Magnetization curves of an Ising model on the stacked triangular lattice, with J₁, J₂, J₃′ and J₄

The infinite stacked triangular lattice consists of the integer points (x, y, z), with metric R² = x² + xy + y² + 2z². Each site has a spin σ = ±1, and H = Σ J σᵢσⱼ, counting each pair once, with couplings labelled by symmetry class.

class | R² | example | pairs per site
1 | 1 | (0,0,0) to (1,0,0) | 3
2 | 2 | (0,0,0) to (0,0,1) | 1
3′ | 3 | (0,0,0) to (1,1,0), Δz = 0 | 3
4 | 4 | (0,0,0) to (2,0,0) | 3

Bound the least energy per site E₀ at each magnetization M from 0 to 1, for (J₁, J₂, J₃′, J₄) = (6, 2, 3, −1), (8, 4, 1, 1), (5, 3, 2, 1), (6, 1, 2, 1) and (12, −5, 2, 1).

With spatial averages M = ⟨σ⟩ and C = ⟨σᵢσⱼ⟩, the energy per site is E = 3J₁C₁ + J₂C₂ + 3J₃′C₃′ + 3J₄C₄. An inequality that holds in every state of a small cluster can be averaged over all the cluster's symmetry images. That makes it a linear constraint on these moments in any configuration, periodic or not. Below, a, b, c, … are the values on a cluster's sites, in order, and brackets give the classes of their pairs. Coexisting domains of two structures attain the chord between their points (M, E). Kanamori's method proves a chord to be E₀ by writing E minus the chord as a sum of nonnegative terms.

For (6, 2, 3, −1), E = 18C₁ + 2C₂ + 9C₃′ − 3C₄. A search of periodic cells suggests these structures, with moments (M, C₁, C₂, C₃′, C₄):
I: σ = −1 only where y + z ≡ 0 mod 2 (2-site cell); (0, −1/3, −1, −1/3, 1); E = −14
II: σ = −1 only at (0,0,0), with periods (1,0,1), (1,0,−1), (0,2,0) (4-site cell); (1/2, 0, 0, 0, 1); E = −3
III: σ = +1 everywhere; (1, 1, 1, 1, 1); E = 26

On the pair a (0,0,0), b (0,0,1) [in class 2], L₁ = ⟨(1−a)(1−b)⟩ = 1 − 2M + C₂ ≥ 0.
On the centred triangle a (1,−1,0), b (−1,0,0), c (0,0,0), d (0,1,0) [ac, bc, cd in class 1; ab, ad, bd in 3′], ⟨(a+b+c+d−1)²⟩ = 5 − 8M + 6C₁ + 6C₃′ ≥ 1, as the sum is odd, so L₂ = 2 − 4M + 3C₁ + 3C₃′ ≥ 0.
On the rhombus a (0,0,0), b (1,0,0), c (0,1,0), d (1,1,0) [ab, ac, bc, bd, cd in 1; ad in 3′], ⟨(a+b+c+d−1)²⟩ = 5 − 8M + 10C₁ + 2C₃′ ≥ 1, so L₃ = 2 − 4M + 5C₁ + C₃′ ≥ 0.
Chord I–II is exact, as E − (22M − 14) = 2L₁ + (9/4)L₂ + (9/4)L₃ + 3(1 − C₄) ≥ 0.
On (0,0,0), (1,1,0) [in class 3′], L₄ = ⟨(1−a)(1−b)⟩ = 1 − 2M + C₃′ ≥ 0.
On (0,0,0), (1,0,0) [in class 1], L₅ = ⟨(1−a)(1−b)⟩ = 1 − 2M + C₁ ≥ 0.
Chord II–III is exact, as E − (58M − 32) = 2L₁ + 9L₄ + 18L₅ + 3(1 − C₄) ≥ 0.

So in a field, with energy E − hM, M = 0 for 0 < h < 22, M = 1/2 for 22 < h < 58 and M = 1 for h > 58. A linear program at fixed M also bounds E₀, starting from the range that the one-site moment leaves each term alone (Fréchet's inequalities). The table gives its bound at the M of I and II as larger clusters are admitted, and the worst gap there, relative to the 14 by which I beats a random arrangement with the same M, which has E = 0.

M | 0 | 1/2 | gap
each term alone (Fréchet) | −32 | −3 | 129%
plus L on ≤ 4 sites | −14 | −3 | 0

For (8, 4, 1, 1), E = 24C₁ + 4C₂ + 3C₃′ + 3C₄. The candidates are:
IV: σ = −1 only where 2x + y + 2z ≡ 0, 1 mod 4 (4-site cell); (0, −1/3, −1, 1/3, −1/3); E = −12
V: σ = −1 only where x − y − z ≡ 0 mod 3 (3-site cell); (1/3, −1/3, −1/3, 1, −1/3); E = −22/3
VI: σ = −1 only where x + 2y − z ≡ 0 mod 5 (5-site cell); (3/5, 1/5, 1/5, 7/15, 1/5); E = 38/5
VII: σ = −1 only where 2x − y − 2z ≡ 0 mod 7 (7-site cell); (5/7, 3/7, 3/7, 3/7, 3/7); E = 102/7
III: M = 1, E = 34

On (0,0,0), (1,0,0), (0,1,0) [all pairs in class 1], (a+b+c)² ≥ 1 gives L₆ = 1 + 3C₁ ≥ 0.
On a (0,0,0), b (1,0,0), c (2,0,0), d (0,1,0), e (1,1,0), f (0,2,0) [ab, ad, bc, bd, be, ce, de, df, ef in 1; ae, bf, cd in 3′; ac, af, cf in 4], ⟨(a+b+c+d+e+f−1)²⟩ = 7 − 12M + 18C₁ + 6C₃′ + 6C₄ ≥ 1, so L₇ = 1 − 2M + 3C₁ + C₃′ + C₄ ≥ 0.
Chord IV–V is exact, as E − (14M − 12) = 4L₁ + 5L₆ + 3L₇ ≥ 0.
On the sites of L₇, ⟨(a+b+c+d+e+f−3)²⟩ = 15 − 36M + 18C₁ + 6C₃′ + 6C₄ ≥ 1, so L₈ = 7 − 18M + 9C₁ + 3C₃′ + 3C₄ ≥ 0.
Chord V–VI is exact, as E − (56M − 26) = 4L₁ + 15L₅ + L₈ ≥ 0.
On (0,0,0), (2,0,0) [in class 4], L₉ = ⟨(1−a)(1−b)⟩ = 1 − 2M + C₄ ≥ 0.
On the centred hexagon a (1,0,0), b (2,0,0), c (0,1,0), d (1,1,0), e (2,1,0), f (0,2,0), g (1,2,0) [ab, ac, ad, bd, be, cd, cf, de, df, dg, eg, fg in 1; ae, af, bc, bg, cg, ef in 3′; ag, bf, ce in 4], ⟨(a+b+c+d+e+f+g−4)²⟩ = 23 − 56M + 24C₁ + 12C₃′ + 6C₄ ≥ 1, so L₁₀ = 11 − 28M + 12C₁ + 6C₃′ + 3C₄ ≥ 0.
Chord VI–VII is exact, as E − (61M − 29) = 4L₁ + 18L₅ + (3/2)L₉ + (1/2)L₁₀ ≥ 0.
Chord VII–III is exact, as E − (68M − 34) = 4L₁ + 3L₄ + 24L₅ + 3L₉ ≥ 0.
So M = 0 for 0 < h < 14, M = 1/3 for 14 < h < 56, M = 3/5 for 56 < h < 61, M = 5/7 for 61 < h < 68 and M = 1 for h > 68. At M = 0 the linear program's bound, with Fréchet's inequalities always kept, drops from −12 to −16 without L₆ and −16 without L₇. No other single L matters there.

For (5, 3, 2, 1), E = 15C₁ + 3C₂ + 6C₃′ + 3C₄. The candidates are:
I: M = 0, E = −7
VIII: σ = −1 only where 2x − y − 2z ≡ 0, 1, 4 mod 7 (7-site cell); (1/7, −1/7, −5/7, −1/7, −1/7); E = −39/7
IX: σ = −1 only at (0,0,0), (3,0,0), (1,1,0), (0,2,0), (2,2,0), (2,3,0), (2,0,1), (0,1,1), (2,1,1), (3,2,1), (0,3,1), (1,3,1), with periods (0,0,2), (4,0,0), (0,4,0) (32-site cell); (1/4, −1/4, −1/2, 1/4, 0); E = −15/4
X: σ = −1 only where 2x − y − 2z ≡ 0, 3 mod 7 (7-site cell); (3/7, 1/21, −1/7, 1/21, 1/21); E = 5/7
II: M = 1/2, E = 3
VII: M = 5/7, E = 81/7
III: M = 1, E = 27

On the sites of L₁₀, ⟨(a+b+c+d+e+f+g)²⟩ = 7 + 24C₁ + 12C₃′ + 6C₄ ≥ 1, so L₁₁ = 1 + 4C₁ + 2C₃′ + C₄ ≥ 0.
On the sites of L₁₀, ⟨(a+b+c+2d+e+f+g−1)²⟩ = 11 − 16M + 36C₁ + 12C₃′ + 6C₄ ≥ 1, so L₁₂ = 5 − 8M + 18C₁ + 6C₃′ + 3C₄ ≥ 0.
Chord I–VIII is exact, as E − (10M − 7) = 3L₁ + (3/2)L₁₁ + (1/2)L₁₂ ≥ 0.
On the sites of L₁₀, ⟨(a+b+c+d+e+f+g−2)²⟩ = 11 − 28M + 24C₁ + 12C₃′ + 6C₄ ≥ 1, so L₁₃ = 5 − 14M + 12C₁ + 6C₃′ + 3C₄ ≥ 0.
Chord VIII–IX is exact, as E − (17M − 8) = 3L₁ + (1/2)L₁₂ + (1/2)L₁₃ ≥ 0.
On the sites of L₁₀, ⟨(a+b+c+2d+e+f+g−3)²⟩ = 19 − 48M + 36C₁ + 12C₃′ + 6C₄ ≥ 1, so L₁₄ = 3 − 8M + 6C₁ + 2C₃′ + C₄ ≥ 0.
Chord IX–X is exact, as E − (25M − 10) = 3L₁ + (1/2)L₁₃ + (3/2)L₁₄ ≥ 0.
Chord X–II is exact, as E − (32M − 13) = 3L₁ + (1/2)L₁₀ + (3/2)L₁₄ ≥ 0.
Chord II–VII is exact, as E − (40M − 17) = 3L₁ + 3L₅ + L₁₀ ≥ 0.
Chord VII–III is exact, as E − (54M − 27) = 3L₁ + 6L₄ + 15L₅ + 3L₉ ≥ 0.
So M = 0 for 0 < h < 10, M = 1/7 for 10 < h < 17, M = 1/4 for 17 < h < 25, M = 3/7 for 25 < h < 32, M = 1/2 for 32 < h < 40, M = 5/7 for 40 < h < 54 and M = 1 for h > 54. At M = 0 the linear program's bound drops from −7 to −8 without L₁₁. No other single L matters there.

For (6, 1, 2, 1), E = 18C₁ + C₂ + 6C₃′ + 3C₄. The candidates are:
I: M = 0, E = −6
IX: M = 1/4, E = −7/2
II: M = 1/2, E = 3
VII: M = 5/7, E = 12
III: M = 1, E = 28

Chord I–IX is exact, as E − (10M − 6) = L₁ + L₁₂ ≥ 0.
Chord IX–II is exact, as E − (26M − 10) = L₁ + 3L₁₄ ≥ 0.
Chord II–VII is exact, as E − (42M − 18) = L₁ + 6L₅ + L₁₀ ≥ 0.
Chord VII–III is exact, as E − (56M − 28) = L₁ + 6L₄ + 18L₅ + 3L₉ ≥ 0.
So M = 0 for 0 < h < 10, M = 1/4 for 10 < h < 26, M = 1/2 for 26 < h < 42, M = 5/7 for 42 < h < 56 and M = 1 for h > 56.

For (12, −5, 2, 1), E = 36C₁ − 5C₂ + 6C₃′ + 3C₄. The candidates are:
XI: σ = −1 only where y ≡ 0 mod 2 (2-site cell); (0, −1/3, 1, −1/3, 1); E = −16
XII: σ = −1 only where x − y ≡ 0, 2 mod 5 (5-site cell); (1/5, −1/3, 1, 7/15, −1/15); E = −72/5
XIII: σ = −1 only where x − y ≡ 0 mod 3 (3-site cell); (1/3, −1/3, 1, 1, −1/3); E = −12
XIV: σ = −1 only at (0,0,0), with periods (0,0,1), (2,0,0), (0,2,0) (4-site cell); (1/2, 0, 1, 0, 1); E = −2
XV: σ = −1 only where 2x − y ≡ 0 mod 7 (7-site cell); (5/7, 3/7, 1, 3/7, 3/7); E = 100/7
III: M = 1, E = 40

Chord XI–XII is exact, as E − (8M − 16) = 6L₆ + L₁₂ + 5(1 − C₂) ≥ 0.
Chord XII–XIII is exact, as E − (18M − 18) = 3L₃ + 4L₆ + 3L₇ + 5(1 − C₂) ≥ 0.
Chord XIII–XIV is exact, as E − (60M − 32) = 18L₅ + 3L₁₄ + 5(1 − C₂) ≥ 0.
Chord XIV–XV is exact, as E − (76M − 40) = 24L₅ + L₁₀ + 5(1 − C₂) ≥ 0.
Chord XV–III is exact, as E − (90M − 50) = 6L₄ + 36L₅ + 3L₉ + 5(1 − C₂) ≥ 0.
So M = 0 for 0 < h < 8, M = 1/5 for 8 < h < 18, M = 1/3 for 18 < h < 60, M = 1/2 for 60 < h < 76, M = 5/7 for 76 < h < 90 and M = 1 for h > 90.

The searches whose results were kept took 0.2 s, with candidate clusters and inequalities already listed.